Intermediate Hamiltonians for a spiked oscillator in two dimensions

In the continuum in two dimensions, H = −∇² + V(r) (ħ = 1, mass ½), with V(r) = r² + 1/r⁴. Bound the lowest level E with m = 0 and with |m| = 1, by splitting off a solvable harmonic Hamiltonian H₀ and projecting the rest on N functions. Errors, in brackets, are relative to the kinetic energy.

Bounds are rounded outwards (lower ones down, upper ones up). Errors come from the printed numbers.

Write H = H₀ + W with W > 0. By Cauchy–Schwarz, W ≥ Σ|i⟩(B⁻¹)ᵢⱼ⟨j| for any N functions, where Bᵢⱼ = ⟨i|1/W|j⟩. Bazley takes H₀'s lowest eigenstates, so the levels are bounded below by those of an N×N matrix, but capped at the first level of H₀ that is left out. Ritz's upper bound uses ⟨i|W|j⟩ in place of B⁻¹. Integrals and eigenvalues are enclosed in interval arithmetic, and errors are measured from the middle of a validated node count's interval. The tables give that matrix's lowest eigenvalue, the cap, and the resulting bounds.

For m = 0, 4.3449 < E < 4.3450, with a kinetic energy near 1.23, and the next level is between 8.7207 and 8.7208, with a kinetic energy near 3.31. The base potential r² leaves W = 1/r⁴. H₀'s levels begin 2, 6 and 10, and its first two reduced radial functions are √r e^(−r²/2) and (1 − r²)√r e^(−r²/2). In the first, ⟨1/W⟩ = 2, whose inverse 0.500000 replaces a ⟨W⟩ that diverges. For N = 2, with normalized functions, B ≈ [[2.00000, −4.00000], [−4.00000, 14.0000]] and B⁻¹ ≈ [[1.16667, 0.333333], [0.333333, 0.166667]].
N | matrix's lowest | cap | lower | Ritz | lower, next level
1 | 2.500 | 6 | 2.50 (150%) | infinite | 6.00 (82%)
2 | 3.130 | 10 | 3.13 (99%) | not tried | 6.20 (76%)
3 | 3.665 | 14 | 3.66 (56%) | not tried | 6.72 (60%)
4 | 3.992 | 18 | 3.99 (29%) | not tried | 7.47 (38%)
6 | 4.242 | 26 | 4.24 (8.5%) | not tried | 8.40 (9.7%)

Lowering the base to r² − 6 makes W more nearly constant, but lowers the caps. In its lowest state, ⟨1/W⟩ ≈ 0.10355682, whose inverse 9.65653 replaces a ⟨W⟩ that diverges. For N = 2, with normalized functions, B ≈ [[0.1035568, −0.04106872], [−0.04106872, 0.1303796]] and B⁻¹ ≈ [[11.0350, 3.47597], [3.47597, 8.76482]].
N | matrix's lowest | cap | lower | Ritz | lower, next level
1 | 5.657 | 0 | 0.00 (353%) | infinite | 0.00 (263%)
2 | 4.3180 | 4 | 4.00 (28%) | not tried | 4.00 (143%)
3 | 4.3142 | 8 | 4.314 (2.5%) | not tried | 8.00 (22%)
4 | 4.3246 | 12 | 4.324 (1.7%) | not tried | 8.682 (1.2%)
6 | 4.3346 | 20 | 4.334 (0.89%) | not tried | 8.699 (0.66%)
The cap sets the lower bound on E at N = 1 and 2.
The lowered base gives the better lower bound on E at N = 2, 3, 4 and 6.

For |m| = 1, 4.9185 < E < 4.9186, with a kinetic energy near 1.71, and the next level is between 9.2080 and 9.2081, with a kinetic energy near 3.72. With the base r², H₀'s levels begin 4, 8 and 12, and its first two reduced radial functions are r^(3/2) e^(−r²/2) and (1 − r²/2)r^(3/2) e^(−r²/2). In the first, ⟨1/W⟩ = 6, whose inverse 0.166667 replaces a ⟨W⟩ that diverges. For N = 2, with normalized functions, B ≈ [[6.00000, −8.48528], [−8.48528, 24.0000]] and B⁻¹ ≈ [[0.333333, 0.117851], [0.117851, 0.0833333]].
N | matrix's lowest | cap | lower | Ritz | lower, next level
1 | 4.167 | 8 | 4.16 (44%) | infinite | 8.00 (32%)
2 | 4.3296 | 12 | 4.32 (35%) | not tried | 8.08 (30%)
3 | 4.465 | 16 | 4.46 (27%) | not tried | 8.23 (26%)
4 | 4.5698 | 20 | 4.56 (21%) | not tried | 8.39 (22%)
6 | 4.710 | 28 | 4.71 (12%) | not tried | 8.68 (14%)

Lowering the base to r² − 6 makes W more nearly constant, but lowers the caps. In its lowest state, ⟨1/W⟩ ≈ 0.1446255, whose inverse 6.91441 replaces a ⟨W⟩ that diverges. For N = 2, with normalized functions, B ≈ [[0.1446255, −0.01896658], [−0.01896658, 0.1450512]] and B⁻¹ ≈ [[7.03505, 0.919887], [0.919887, 7.01440]].
N | matrix's lowest | cap | lower | Ritz | lower, next level
1 | 4.91441 | 2 | 2.00 (171%) | infinite | 2.00 (194%)
2 | 4.8327 | 6 | 4.832 (5.1%) | not tried | 6.00 (86%)
3 | 4.8407 | 10 | 4.840 (4.6%) | not tried | 9.05 (4.2%)
4 | 4.8556 | 14 | 4.855 (3.7%) | not tried | 9.06 (4.0%)
6 | 4.8797 | 22 | 4.879 (2.3%) | not tried | 9.117 (2.4%)
The cap sets the lower bound on E at N = 1.
The lowered base gives the better lower bound on E at N = 2, 3, 4 and 6.